The dipole moment μ_z of quartet NaC from energy bounds alone

NaC has a bond of 2.24 Å, with z pointing from Na to C. Ĥ is the Coulomb Hamiltonian of 5 electrons (12 more are frozen) in 8 orbitals: 5σ² 6σ¹ 2π² of Hartree–Fock (ROHF) in cc-pVTZ, and the 4 virtual combinations closest to the ANO-RCC-MB space. Its rounded integrals define a finite-basis problem, not the continuum one. Energies are in mEh, with totals counted from E(ROHF) = −199.595 Eh. The spin-averaged Fock levels are 5σ −576 (86% on C), 6σ −27 (94% on C), 2π −12 (94% on C), 7σ 12 (97% on Na), 3π 83 (94% on Na) and 8σ 178 (84% on Na). Percentages are uncertified weights of orbitals on atoms and, below, of vectors in excitations i → a of the ROHF determinant (only the largest are listed).

ψ is the lowest of 144 ⁴A₂ states (in C₂v), and A is the dipole moment μ_z, Σqz over all charges q, about the centre of nuclear charge (in D). Operators are projected on these states. Enclose ⟨A⟩ in ψ from the concavity of the lowest energy of Ĥ + λA, using a sharp floor under the second level and these trial states, found anew at each λ in fixed orbitals: configuration interaction truncated by excitation rank. Bounds are rounded outwards. Widths are taken from the printed bounds; other table entries, intermediate steps and diagnostics use unrounded values.

As exceptions, the worked example's bounds on ⟨A⟩, its δ, each λ* and ratios quoted in the text come from the printed numbers. The Ritz bound U is rounded up, and Temple's L down.

Shell by shell, ROHF gives 24.083 (frozen electrons) − 2×6.136 (5σ) − 7.038 (6σ) − 2×6.592 (2π) ≈ −8.41. A's spectrum lies between A₋ = −13.5 and A₊ = 51.5. With ψ as a trial state, the lowest ⁴A₂ level of Ĥ + λ(A + 8.4) obeys E₀(λ) ≤ E₀(0) + λ(⟨A⟩ + 8.4). So ⟨A⟩ is enclosed by a Ritz bound U ≥ E₀(0) and Temple's L = E − σ²/(β − E) ≤ E₀(±λ), where E and σ are a trial state's mean energy and spread. β is the second level (at λ = 0, 79% 6σ → 7σ) rounded down, and is proved by an untimed Cholesky factorization after lifting the lowest state. λ is in mEh per D.

CISD (59 functions) has U = −9.98. At λ = 10, L = −12.411 − 26.139²/(187 + 12.411) ≈ −15.84, so ⟨A⟩ ≥ −8.4 + (−15.84 + 9.98)/10 ≈ −9.0. At λ = −5, L = −18.046 − 27.692²/(35 + 18.046) ≈ −32.51, so ⟨A⟩ ≤ −8.4 + (−9.98 + 32.51)/5 ≈ −3.8.
λ | E | σ | β | L | ⟨A⟩
−20 | −214.76 | 37.2 | −79 | −224.94 | ≤ 2.4
−10 | −58.74 | 36.4 | −11 | −86.53 | ≤ −0.7
−5 | −18.05 | 27.7 | 35 | −32.51 | ≤ −3.8
−2 | −11.83 | 26.8 | 75 | −20.08 | ≤ −3.3
−1 | −10.76 | 26.7 | 88 | −17.97 | ≤ −0.4
0 | −9.99 | 26.6 | 101 | −16.39 | –
2 | −9.18 | 26.6 | 125 | −14.44 | ≥ −10.7
5 | −9.35 | 26.5 | 155 | −13.61 | ≥ −9.2
10 | −12.41 | 26.1 | 187 | −15.84 | ≥ −9.0
20 | −26.31 | 25.1 | 224 | −28.84 | ≥ −9.4
50 | −108.75 | 23.0 | 222 | −110.35 | ≥ −10.5

Summed over excited states, the uncertified curvature −E₀″(0) is χ = 2×2.60²/112 (79% 6σ → 7σ) + 2×1.90²/164 (83% 2π → 3π) + 2×2.48²/231 (57% 5σ → 7σ) + 2×2.14²/317 (67% 5σ → 6σ) + … ≈ 0.252. If the uncertainty δ = U − L(0) = 6.41 and χ stayed constant, ±λ would give a width of 2δ/λ + χλ, which is least, 3.6, at λ* = √(12.82/0.252) ≈ 7.1. At the two best λ, though, E − L is 3.4 and 14. Of the actual 5.2, rounding aside, about 60% comes from the errors of L, 37% from curvature and the rest from the error of U.

For each trial space, trying round λ in a range set by λ*, the excitation gap and A's spread, and with the width in units of 0.653, the distance from ROHF's −8.412 to the uncertified true −7.759:
trial | dimension | ms each | δ | λ* | best λ tried | lower | upper | width
ROHF | 1 | <0.1 | 68 | 23 | 20, −5 | −12 | 34 | 70
CIS | 14 | 0.1 | 64 | 23 | ±20 | −11 | 14 | 38
CISD | 59 | 0.2 | 6.4 | 7.1 | 10, −5 | −9.0 | −3.8 | 8.0
CISDT | 116 | 0.3 | 0.029 | 0.48 | ±0.5 | −7.88 | −7.63 | 0.38
CISDTQ | 142 | 0.6 | 0.0025 | 0.14 | ±0.1 | −7.796 | −7.720 | 0.12

From CISD to CISDTQ, δ shrinks 2600-fold and the width 68-fold. The ROHF value, −8.4117, is first excluded by CISDT, and CISDTQ proves that correlation in this space raises ⟨A⟩ by 0.615 to 0.692 D. ⟨A⟩ is negative, as CISD is the first to prove, so that the C end is the negative one. Of the uncertified shift, 0.653, changes of occupation (chiefly 5σ −0.018, 2π −0.010, 7σ +0.007, 3π +0.014 and 8σ +0.012) supply 0.316. The other 0.337 is off-diagonal, A_pq times the density matrix, with its largest terms from 6σ–7σ (2×1.97×0.0412 ≈ 0.16), 2π–3π (4×1.32×0.0283 ≈ 0.15) and 6σ–8σ (2×1.71×0.00954 ≈ 0.033).

Varying Na–C, with new orbitals but λ kept near its best value above, CISDTQ gives:
Na–C | ROHF value | β − U | δ | λ | lower | upper
1.90 Å | −7.27 | 122 | 0.0034 | ±0.2 | −6.816 | −6.742
2.24 Å | −8.41 | 112 | 0.0025 | ±0.1 | −7.796 | −7.720
2.60 Å | −9.72 | 91 | 0.0019 | ±0.1 | −8.784 | −8.705
3.00 Å | −10.93 | 68 | 0.0016 | ±0.05 | −9.44 | −9.32
3.60 Å | −3.61 | 54 | 0.00083 | ±0.05 | −3.78 | −3.64

So ⟨A⟩ is lower at 3.00 Å than at any other value shown.